Jaynes–Cummings–Hubbard model on the nbo net at filling 2

Each site of the infinite nbo net (the face and edge centres of a cubic lattice, with square-planar bonds) holds any number of photons a, and one two-level atom with lowering operator σ, so that n = a†a + σ†σ counts excitations. A site has 4 neighbours.
H = −Σ_⟨ij⟩ K_ij + Σ u_i, with K_ij = a_i†a_j + h.c. and u = −50σ†σ − 100(a†σ + σ†a).
Bound e, the lowest energy per site at mean density ⟨n⟩ = 2.

Bounds and percentage ranges are rounded outwards (lower ends down, upper ends up), and the tail's coefficients down. Gaps and other percentages come from the printed numbers.

Anderson's bound writes H as a sum of overlapping cluster Hamiltonians h, each at least its lowest level. A chemical potential handles the density: replacing u by v = u + 40n shifts e by 80. Each h conserves N = Σ n, so small N can be diagonalized (levels at or near the minimum are rounded down, to certified floors). For the tail of large N, h is bounded by a sum of one-site floors, since ±K_ij ≤ n_i + n_j, and a tangent to the lower polariton, −25 − √(625 + 10000n), gives u ≥ −43245/332 − (2000/83)n.
A bond has h = −K₁₂ + ¼(v₁ + v₂). For N = 0…6 the lowest levels are 0, −22.403, −44.086, −45.564, −45.9731, −45.261, −43.783. For whole n the floor is (247/83)n − 32.565 ≥ 2.9n − 32.565 on each end, so h ≥ 2.9N − 65.13, which is at least −44.83 from N = 7 on. So e ≥ −80 + 2 × (−45.9731) ≥ −171.947.

For the star of bonds around a site, let h be 0.54u + 21.2n at the centre, plus the mean of 0.46u + 18.5n − 2K over its 4 neighbours. For N = 0…13 the lowest levels are 0, −47.97, −58.131, −68.265, −78.369, −88.444, −90.198, −91.013, −91.522, −91.784, −91.8008, −91.56, −91.1, −90.456, and none is below −89.652 from there to N = 29. For whole n the floor is 6.1879n − 70.339 ≥ 1.3n − 70.339 on the centre and (899/664)n − 14.98 ≥ 1.3n − 14.98 on each of 4 tips, so h ≥ 1.3N − 130.259, which is at least −91.259 from N = 30 on. The stars add up to H with u replaced by u + 39.7n, so e ≥ −79.4 − 91.8008 ≥ −171.201.

Trial states bound e from above. The best Gutzwiller product of one-site states that was found has probabilities P(0), P(1), … ≈ <0.001, 0.215, 0.589, 0.178, 0.017, 0.001, <0.001, … with |⟨a⟩| = 1.03 and |⟨σ⟩| = 0.36. From its unrounded amplitudes, on-site energy −166.5327 and hopping −4.2466 give e ≤ −170.779. Products of clusters of 2 sites, holding 1/4 of the bonds, give −170.807. Those of 3 sites, holding 1/3 of the bonds, give −170.817.

In the table, a cluster's bonds first have equal weights within a class, each with its share of its ends. Then each u, n and bond gets its own weight. The chemical potential is optimized for every entry. Sectors up to the listed N are certified one by one, on symmetric states, which hold the lowest level by Perron–Frobenius. An asterisk means that the tail's floor is reached, so a higher N could do better. Gaps from the reweighted bounds to −170.817 are relative to T = 4.25, the size of the hopping energy in the cluster product.
clusters | sites | N ≤ | states in the largest sector | e ≥ (equal) | e ≥ (reweighted) | gap | seconds
bonds | 2 | 18 | 37 | −171.947 | −171.947 | 27% | 0.08
pairs of adjacent bonds | 3 | 17 | 596 | −171.539 | −171.510* | 16% | 1
stars | 5 | 27 | 36742 | −171.211 | −171.200* | 9.0% | 21

For the stars, leaving the weights of n or of u unoptimized gives −171.209 or −171.211. With all weights free, also making equivalent sites agree on every P(n) up to n = 5 gives −171.194. Thus −171.194 ≤ e ≤ −170.817, and the Gutzwiller bound is too high by 0.89% to 9.8% of T.

With the hopping scaled by s, using reweighted pairs of adjacent bonds:
s | e ≥ | Gutzwiller e ≤
1/4 | −168.824 | −168.614
1/2 | −169.474 | −168.927
3/4 | −170.420 | −169.766
5/4 | −172.674 | −171.873
3/2 | −173.879 | −173.014
2 | −176.364 | −175.380
As e is concave in s, the true hopping energy at s = 1 is at least (−176.364 + 170.817)/1 = −5.547 and at most (−170.817 + 169.474)/0.5 = −2.686.